Glauber dynamics of the Ising antiferromagnet in a field on the dice lattice

Every site of the dice lattice (each hub site has 6 neighbours; each rim site has 3 neighbours) has a spin + or −. A configuration's weight has a factor 2/3 per bond with equal spins and 2 per +. At rate 1 each site is redrawn given the rest. Bound the generator's least nonzero decay rate Δ, for all large periodic systems whose sides are multiples of 6 cells.

All bounds and ranges are rounded outwards (lower limits down, upper ones up). The percentage width comes from the printed bounds.

Dobrushin's bound. A one-site difference between two coupled copies heals at rate 1. It spreads to a neighbour no faster than its influence, the total variation by which it changes that neighbour's law. So Δ ≥ 1 − Σ influence. Throughout, outside neighbours are treated as independent, even if shared or adjacent, which only adds cases. A site's law, as one neighbour (the partner) changes, with one row for each value of its odds:
other neighbours | odds +:− without the partner | P(+) if the partner is +, − | influence (decimals rounded up)
hub site:
+++++ | 64:243 | 128/857, 32/113 | 0.1339
++++− | 16:27 | 32/113, 8/17 | 360/1921
+++−− | 4:3 | 8/17, 2/3 | 10/51
++−−− | 3:1 | 2/3, 9/11 | 5/33
+−−−− | 27:4 | 9/11, 81/89 | 90/979
−−−−− | 243:16 | 81/89, 729/761 | 0.0479
rim site:
++ | 8:9 | 16/43, 4/7 | 60/301
+− | 2:1 | 4/7, 3/4 | 5/28
−− | 9:2 | 3/4, 27/31 | 15/124
Here weighting hub and rim sites 10:7 multiplies each term by the neighbour's weight over the site's, and 1 − max((21/5)·60/301, (30/7)·10/51) gives Δ ≥ 19/119.

Pairs. Minus the generator is a sum H of projectors hₓ = 1 − (conditional average over site x), which commute unless adjacent, so H² ≥ H + Σ{h,h′} over bonds. Also {h,h′} ≥ −c(th + h′/t) for any t > 0, with c the two sites' maximal correlation given the rest. The largest distinct values:
their odds without each other | joint weights | c²
16:27, 8:9 | [[128,216], [324,243]] | 38880²/(344·567·452·459) = 0.0374
16:27, 2:1 | [[32,24], [81,27]] | 1080²/(56·108·113·51) = 0.0335
4:3, 8:9 | [[32,54], [36,27]] | 1080²/(86·63·68·81) = 0.0391
4:3, 2:1 | [[8,6], [9,3]] | 30²/(14·12·17·9) = 25/714
3:1, 8:9 | [[16,27], [8,6]] | 120²/(43·14·24·33) = 0.0302
3:1, 2:1 | [[12,9], [6,2]] | 30²/(21·8·18·11) = 25/924
So c ≤ 0.1978. Then weighting hub and rim sites 17:12 multiplies each term by the neighbour's weight over the site's, and 1 − max((72/17)·0.1978, (17/4)·0.1978) gives Δ ≥ 0.159.

The coefficient of h may depend on the other sites, which h leaves alone. An exact check shows {h,h′} + ah + a′h′ ≥ 0 with these a, listed by the site's odds without its partner, for partner +, −:
hub site: 64:243 → 0.127, 0.069; 16:27 → 0.138, 0.129; 4:3 → 0.126, 0.163; 3:1 → 0.09, 0.164; 27:4 → 0.052, 0.148; 243:16 → 0.021, 0.127
rim site: 8:9 → 0.253, 0.301; 2:1 → 0.229, 0.297; 9:2 → 0.164, 0.253
Over its bonds, a site's a add up, for example, to 0.069 + 5·0.138 = 0.759 amid +++++− (hub); 2·0.129 + 4·0.126 = 0.762 amid ++++−− (hub); 3·0.163 + 3·0.09 = 0.759 amid +++−−− (hub); 4·0.164 + 2·0.052 = 0.76 amid ++−−−− (hub); 3·0.253 = 0.759 amid +++ (rim); 0.301 + 2·0.229 = 0.759 amid ++− (rim); 2·0.297 + 0.164 = 0.758 amid +−− (rim). The largest possible sum is 0.762, so Δ ≥ 0.238.

Clusters. A semidefinite program shares the products in H² among the bonds and the connected sets of k sites, so that each set's Σb{h,h′} + Σah is ≥ 0 for every boundary. Then Δ ≥ 1 − Σa, summed over the sets that contain a site.
k | shapes | boundary cases | Δ ≥ (each a constant) | Δ ≥ (each a depends on the neighbours) | unknowns in the latter | seconds
2 | 1 | 18 | 0.161 | 0.243 | 18 | 0.02
3 | 2 | 90 | 0.180 | 0.257 | 61 | 0.1
4 | 4 | 339 | 0.218 | 0.266 | 136 | 2
Without the positive products of non-neighbours, k = 4 gives 0.258.

Upper bound. Δ ≤ ⟨H²⟩/⟨H⟩ for any test function. Take Σεₓuₓ, with u = 1, −1 on +, − and ε alternating in sign, of size 3:2 on hub and rim sites. With dₓ = hₓuₓ, the ratio is 1 + 2Σ_bonds Re(ε*ε′)⟨dd′⟩/Σ_sites |ε|²⟨d²⟩. Each average lies between its extremes over all boundary conditions of a surrounding patch:
patch | ⟨d²⟩ hub | ⟨d²⟩ rim | ⟨dd′⟩ | Δ ≤
9 sites (0.02 s) | 0.703 to 0.831 | 0.661 to 0.931 | 0.109 to 0.162 | 0.475
14 sites (0.04 s) | 0.732 to 0.812 | 0.701 to 0.901 | 0.116 to 0.156 | 0.425
20 sites (0.6 s) | 0.762 to 0.806 | 0.741 to 0.868 | 0.125 to 0.143 | 0.367
Per cell, the last is 1 + (−72·0.125)/(9·0.806 + 8·0.868). So 0.266 ≤ Δ ≤ 0.367, a width of 28% of the upper bound.